Exactly solvable pieces for the spin-3/2 Heisenberg model on the stacked star lattice, J = (1, 1/3, 1/2)

Spins 3/2 sit on the infinite stacked star lattice (identical layers directly above each other). Its 3D cell has six sites (A1 to A6), and A6(0,−1,0) is A6 shifted by (0,−1,0) cells. Each cell's 15 bonds form three symmetry classes:
class 1, J₁ = 1: A1–A2, A1–A3, A2–A3, A4–A5, A4–A6, A5–A6 (in a layer, making triangles)
class 2, J₂ = 1/3: A1–A6(0,−1,0), A2–A4, A3–A5(−1,0,0) (in a layer, making dimers)
class 3, J₃ = 1/2: A1–A1(0,0,1), A2–A2(0,0,1), A3–A3(0,0,1), A4–A4(0,0,1), A5–A5(0,0,1), A6–A6(0,0,1) (between layers, making chains)
H = Σ J Sᵢ·Sⱼ counts each bond once, with ħ = 1. Bound the ground-state energy per site, e.

Decimal bounds are rounded outwards (lower ones down, upper ones up). Gaps and percentages come from the printed numbers.

Let cₖ be the mean of ⟨S·S⟩ over class k. The classes have 1, 1/2 and 1 bonds per site, so e = c₁ + (1/6)c₂ + (1/2)c₃. An operator inequality on a small piece, averaged over its symmetry copies, constrains c₁, c₂ and c₃ in any state. Minimizing e under such constraints gives a lower bound. A piece's sites are numbered as listed, and a sum of spins shares its letter with its quantum number.

Single bonds allow −15/4 ≤ c₁, c₂, c₃ ≤ 9/4, so e ≥ −25/4, with the optimum c = (−15/4, −15/4, −15/4).

Stars.
(a) On the three-arm star {A1, A2, A3, A6(0,−1,0)}, K = S₂+S₃+S₄ and T = S₁+K give S₁·K = (1/2)T(T+1) − (1/2)K(K+1) − 15/8, with minimum −33/4 at (K, T) = (9/2, 3) (next −27/4 at (7/2, 2), then −21/4 at (5/2, 1)). Its bonds 1–2, 1–3 (class 1) and 1–4 (class 2) give 2c₁ + c₂ ≥ −33/4, which the last optimum's −45/4 violates.
(b) The three-arm star {A1, A2, A3, A1(0,0,1)} has the levels of (a). Its bonds 1–2, 1–3 (class 1) and 1–4 (class 3) give 2c₁ + c₃ ≥ −33/4, which the last optimum's −45/4 violates.
(c) On the four-arm star {A1, A2, A3, A1(0,0,1), A1(0,0,−1)}, K = S₂+S₃+S₄+S₅ and T = S₁+K give S₁·K = (1/2)T(T+1) − (1/2)K(K+1) − 15/8, with minimum −21/2 at (K, T) = (6, 9/2) (next −9 at (5, 7/2), then −15/2 at (4, 5/2)). Its bonds 1–2, 1–3 (class 1) and 1–4, 1–5 (class 3) give 2c₁ + 2c₃ ≥ −21/2, which the last optimum's −15 violates.
By (a), (b) and (c), e = (1/6)(2c₁ + c₂) + (1/6)(2c₁ + c₃) + (1/6)(2c₁ + 2c₃) ≥ −11/8 − 11/8 − 7/4 = −9/2, now at c = (−3, −9/4, −9/4).

Simplices.
(d) On the triangle {A1, A2, A3}, T = S₁+S₂+S₃ gives S₁·S₂ + S₁·S₃ + S₂·S₃ = (1/2)T(T+1) − 45/8, with minimum −21/4 at T = 1/2 (next −15/4 at 3/2, then −5/4 at 5/2). Its three bonds of class 1 give 3c₁ ≥ −21/4, which the last optimum's −9 violates.
The new optimum also rests on pieces of an earlier kind.
(e) On the two-arm star {A1, A1(0,0,1), A1(0,0,−1)}, K = S₂+S₃ and T = S₁+K give S₁·K = (1/2)T(T+1) − (1/2)K(K+1) − 15/8, with minimum −6 at (K, T) = (3, 3/2) (next −9/2 at (2, 1/2), then −7/2 at (3, 5/2)). Its two bonds of class 3 give 2c₃ ≥ −6, which the last optimum's −9/2 satisfies.
(f) The three-arm star {A1, A1(0,0,1), A1(0,0,−1), A6(0,−1,0)} has the levels of (a). Its bonds 1–4 (class 2) and 1–2, 1–3 (class 3) give c₂ + 2c₃ ≥ −33/4, which the last optimum's −27/4 satisfies.
By (e), (f) and (d), e = (1/12)(2c₃) + (1/6)(c₂ + 2c₃) + (1/3)(3c₁) ≥ −1/2 − 11/8 − 7/4 = −29/8, now at c = (−7/4, −9/4, −3).

Complete multipartite pieces gain nothing, as c = (−7/4, −9/4, −3) still satisfies both inequalities kept for these pieces: 2c₁ + 2c₃ ≥ −12, from equal weights on the square {A1, A2(0,0,1), A2, A1(0,0,1)} (opposite corners first); and 2c₂ + 2c₃ ≥ −12, from equal weights on the square {A1, A6(0,−1,1), A1(0,0,1), A6(0,−1,0)} (opposite corners first).

Pieces with weighted inner bonds.
(g) On the 5-site piece {A1, A1(0,0,1), A1(0,0,−1), A2, A3}, K = S₄+S₅, L = S₂+S₃+K and T = S₁+L give 4S₁·L + 3S₄·S₅ = 2T(T+1) − 2L(L+1) + (3/2)K(K+1) − 75/4, with minimum −153/4 at (K, L, T) = (1, 4, 5/2) and (2, 5, 7/2) (next −141/4 at (0, 3, 3/2) and (3, 6, 9/2)). Its bonds 1–4, 1–5, 4–5 (class 1) and 1–2, 1–3 (class 3), counted with their weights, give 11c₁ + 8c₃ ≥ −153/4, which the last optimum's −173/4 violates.
(h) On the 6-site piece {A1, A1(0,0,1), A1(0,0,−1), A6(0,−1,0), A2, A3}, K = S₅+S₆, L = S₂+S₃+S₄+K and T = S₁+L give 4S₁·L + 3S₅·S₆ = 2T(T+1) − 2L(L+1) + (3/2)K(K+1) − 75/4, with minimum −189/4 at (K, L, T) = (1, 11/2, 4) and (2, 13/2, 5) (next −177/4 at (0, 9/2, 3) and (3, 15/2, 6)). Its bonds 1–5, 1–6, 5–6 (class 1), 1–4 (class 2) and 1–2, 1–3 (class 3), counted with their weights, give 11c₁ + 4c₂ + 8c₃ ≥ −189/4, which the last optimum's −209/4 violates.
By (d), (g) and (h), e = (5/48)(3c₁) + (1/48)(11c₁ + 8c₃) + (1/24)(11c₁ + 4c₂ + 8c₃) ≥ −35/64 − 51/64 − 63/32 = −53/16, now at c = (−7/4, −9/4, −19/8).

Trial states give upper bounds.
Point the spins in a plane, with A1 at 0°, A2 at 120°, A3 at 240°, A4 at 300°, A5 at 60°, A6 at 180°, and turn them by 0°, 0° and 180° per cell along the three axes. Then c₁ = (9/4)cos 120°, c₂ = (9/4)cos 180° and c₃ = (9/4)cos 180°, so e ≤ −21/8 = −2.625.
Put A3, A4 and A6 down and A1, A2 and A5 up, reversing with each step along the third axis. Then 4 of 6, 3 of 3 and 6 of 6 bonds are antiparallel, so c = (−3/4, −9/4, −9/4) and e ≤ −9/4 = −2.25.
On each antiparallel bond, with i up and j down, now apply exp(−2iθ SˣᵢSʸⱼ), and write s = sin θ, u = cos θ. These gates commute, and a partner of spin S shortens a site's mean spin by u^(2S). Summing 2S over a site's partners gives m = 12 (A1, A2, A4, A6) and 15 (A3, A5). With g = uᵐ⁻¹, a gated bond's ⟨S·S⟩ is multiplied by gᵢgⱼ + s(gᵢ + gⱼ), and any other's by u^(2S) for each partner that its ends don't share:
  c₁ = (3/4)u¹⁸ − (3/2)u²⁵ − (3/2)su¹¹ − (3/2)su¹⁴
  c₂ = −(3/2)u²² − (3/4)u²⁸ − 3su¹¹ − (3/2)su¹⁴
  c₃ = −(3/2)u²² − (3/4)u²⁸ − 3su¹¹ − (3/2)su¹⁴
At s = 0.09, c ≈ (−0.9146, −2.4266, −2.4266) and e ≤ −2.5323.

Each row keeps the pieces above it, except in the last column. Gaps run from the exact fractions above to the −21/8 of the coplanar state, relative to its magnitude.
pieces added | inequalities kept for these pieces (the strongest for each left side) | e ≥ | gap | e ≥ from these and single bonds
single bonds | 6 | −6.2500 | 138% | −6.2500
stars | 13 | −4.5000 | 71% | −4.5000
simplices | 1 | −3.6250 | 38% | −4.2500
complete multipartite pieces | 2 | −3.6250 | 38% | −5.5000
pieces with weighted inner bonds | 32 | −3.3125 | 26% | −3.3410
The last column also rests on:
  11c₁ + 4c₂ ≥ −117/4, from weights 4 (1–2, 1–3, 1–4) and 3 (3–4) on the tailed triangle {A1, A6(0,−1,0), A2, A3}
  for simplices, e = (1/6)c₂ + (1/2)c₃ + (1/3)(3c₁) ≥ −5/8 − 15/8 − 7/4 = −17/4
  for complete multipartite pieces, e = (1/2)c₁ + (1/6)c₂ + (1/4)(2c₁ + 2c₃) ≥ −15/8 − 5/8 − 3 = −11/2
  for pieces with weighted inner bonds, e = (5/176)(11c₁ + 4c₂) + (13/264)(11c₁ + 8c₃) + (7/528)(11c₁ + 4c₂ + 8c₃) ≥ −585/704 − 663/352 − 441/704 = −147/44
Of the inequalities kept in all rows together, 37 aren't printed above, as no bound in the table needs them.

So −3.3125 ≤ e ≤ −2.6250. The coplanar state, with c = (−9/8, −9/4, −9/4), leaves slack 15/8 in (d), 63/8 in (g) and 63/8 in (h). Multiplied by 5/48, 1/48 and 1/24, that is 28%, 24% and 48% of the gap of 11/16. With e ≤ −21/8, single bonds and the lettered inequalities force −1.750 ≤ c₁ ≤ −0.750; c₂ ≤ 1.875; −3.000 ≤ c₃ ≤ −0.500.

Varying J₂ alone also uses:
  11c₁ + 4c₂ ≥ −117/4, as above
The bound is then a broken line:
J₂ | optimal c | e ≥
0 to 1/2 | (−7/4, −9/4, −19/8) | −47/16 − (9/8)J₂
1/2 to 8/11 | (−7/4, −5/2, −9/4) | −23/8 − (5/4)J₂
8/11 to 2 | (−57/44, −15/4, −9/4) | −213/88 − (15/8)J₂